Casimir bounds for spins 2 on a triakis octahedron

All 14 sites have spin s = 2. H = Σ J Sᵢ·Sⱼ over 36 bonds:
J = 1 on the path 1–2–…–13, 1–4, 1–12, 2–4, 2–6, 2–7, 2–8, 2–12, 2–14, 3–6, 4–6, 4–10, 4–12, 4–13, 5–10, 6–8, 6–9, 6–10, 8–10, 8–11, 8–12, 8–14, 10–12, 10–13, 12–14
Bound E₀, the lowest of its 6.1×10⁹ energies, by splitting H into solvable pieces.

Bounds are rounded outwards (lower ones down, upper ones up). Gaps, the slack and its shares come from the printed numbers.

If H is a sum of pieces, E₀ is at least the sum of their lowest eigenvalues. S(A) sums the spins on the sites A, so S(A)² = Σ s(s+1) + 2Σ Sᵢ·Sⱼ. Two such spins of sizes a and b, coupled to c (written a ⊗ b → c), have S(A)·S(B) = [c(c+1) − a(a+1) − b(b+1)]/2. Images are under the 48 symmetries generated by (3 14)(4 12)(5 11)(6 8), (2 4)(5 7)(8 10)(13 14) and (1 3 7 14)(4 6 8 12)(5 9 11 13).

Minimizing each bond, E₀ ≥ −36×2×(2 + 1) = −216. That would need S₂·S(1,3,4,6,7,8,12,14) = −8×6 = −48, below its minimum −34.

A star is a site with some of its neighbours. A linear program shares the couplings among stars:
  0.5 S₂·S(1,3,4,7,8,14) ≥ −0.5×2×(12 + 1) = −13 [12 images]
Pairs in several pieces get their full J: 2×0.5 = 1 on 1–2, 2–4 (and pairs equivalent by symmetry). So E₀ ≥ −12×13 = −156. No weights do better: ⟨Sᵢ·Sⱼ⟩ = −4.5 on 1–2; −4 on 2–4 (and images) obeys all such inequalities at this energy. But it makes S(1,2,4,12)² = 24 + 2×(−3×4.5 − 3×4) = −27, below its minimum 0.

Adding triangles and tetrahedra:
  0.5 S₂·S(1,3,7,14) ≥ −0.5×2×(8 + 1) = −9 [6 images]
  0.25 S(1,2,4,12)² ≥ 0 [8 images]
Pairs in several pieces get their full J: 2×0.5 = 1 on 1–2, 2–4 (and pairs equivalent by symmetry). Subtract the squares' s(s+1) terms, 8×6 = 48. So E₀ ≥ −6×9 − 48 = −102. Bicliques such as S(2,4)·S(1,3,6,12) gain nothing.

S(A)², S(B)² and S(A)·S(B) commute, so mixed pieces are solvable too, bonded or not:
  S₁·S(2,4,12) + 0.25 S(2,4,12)² is least at 2 ⊗ 4 → 2: (−10) + 0.25×20 = −5 [8 images]
Pairs in several pieces get their full J: 2×0.5 = 1 on 2–4 (and pairs equivalent by symmetry). Subtract the squares' s(s+1) terms, 6×6 = 36. So E₀ ≥ −8×5 − 36 = −76.

Any state's mean energy bounds E₀ from above. A collinear state with 2, 4, 8, 10 down frustrates 1–12, 2–4, 2–8, 3–6, 4–10, 5–6, 6–7, 6–9, 8–10, 11–12, 12–13, 12–14 and gives −24×4 + 12×4 = −48. In a coupled state Sᵢ acts as gᵢS(A) (projection theorem), with g = 1 at first. Joining A to B adds the energy K times the product S(A)·S(B), where K = Σ J gᵢgⱼ over the bonds between them:
  Align S(1,3,5,13) to 8: g = 1/4.
  Align S(2,10) to 4: g = 1/2.
  Align S(6,12) to 4: g = 1/2.
  Align S(7,9,11,14) to 8: g = 1/4.
  S(7,9,11,14) with S₈, 8 ⊗ 2 → 6: product (42 − 72 − 6)/2 = −18, K = 4×1×(1/4) = 1, energy −18; g scales by (72 − 18)/42 = 9/7 and −2/7.
  S(1,3,5,13) with S₄, 8 ⊗ 2 → 6: product (42 − 72 − 6)/2 = −18, K = 4×1×(1/4) = 1, energy −18; g scales by (72 − 18)/42 = 9/7 and −2/7.
  S(2,10) with S(6,12), 4 ⊗ 4 → 4: product (20 − 20 − 20)/2 = −10, K = 4×1×(1/2)×(1/2) = 1, energy −10; g scales by 1/2 and 1/2.
  S(1,3,4,5,13) with S(7,8,9,11,14), 6 ⊗ 6 → 12: product (156 − 42 − 42)/2 = 36, K = 0, energy 0; g scales by 1/2 and 1/2.
  S(1,3,4,5,7,8,9,11,13,14) with S(2,6,10,12), 12 ⊗ 4 → 8: product (72 − 156 − 20)/2 = −52, K = 16×1×(9/56)×(1/4) + 8×1×(−1/7)×(1/4) = 5/14, energy −130/7.
So E₀ ≤ −2×18 − 10 − 130/7 = −452/7, with S = 8.

method | certified E₀ | relative gap to −67.977
36 bonds | ≥ −216.000 | 218%
+ 1514 stars | ≥ −156.000 | 129%
+ 40 triangles and tetrahedra | ≥ −102.000 | 50%
+ 150 bicliques | ≥ −102.000 | 50%
8 pieces as above | ≥ −76.000 | 12%
SDP, ⟨O†O⟩ ≥ 0 for O linear in the spins (7 moments, <0.1 s) | ≥ −84.001 | 24%
SDP, O quadratic (145 moments, 0.2 s) | ≥ −71.189 | 4.7%
collinear | ≤ −48.000 | 29%
coupled | ≤ −64.571 | 5.0%
matrix-product state (80 multiplets kept, S = 7, 8 s) | ≤ −67.977 | 0

Uncertified ⟨Sᵢ·Sⱼ⟩, averaged over images, in the matrix-product state (coupled state in brackets): −3.18 (−2.89) on 1–2, 0.70 (0.40) on 2–4. The last split's slack, −67.977 + 76 = 8.023, divides among its pieces by how far their means in that state (from unrounded correlations) exceed their minima:
piece | mean | minimum | share with images
S₁·S(2,4,12) + 0.25 S(2,4,12)² | −3.997 | −5 | 100%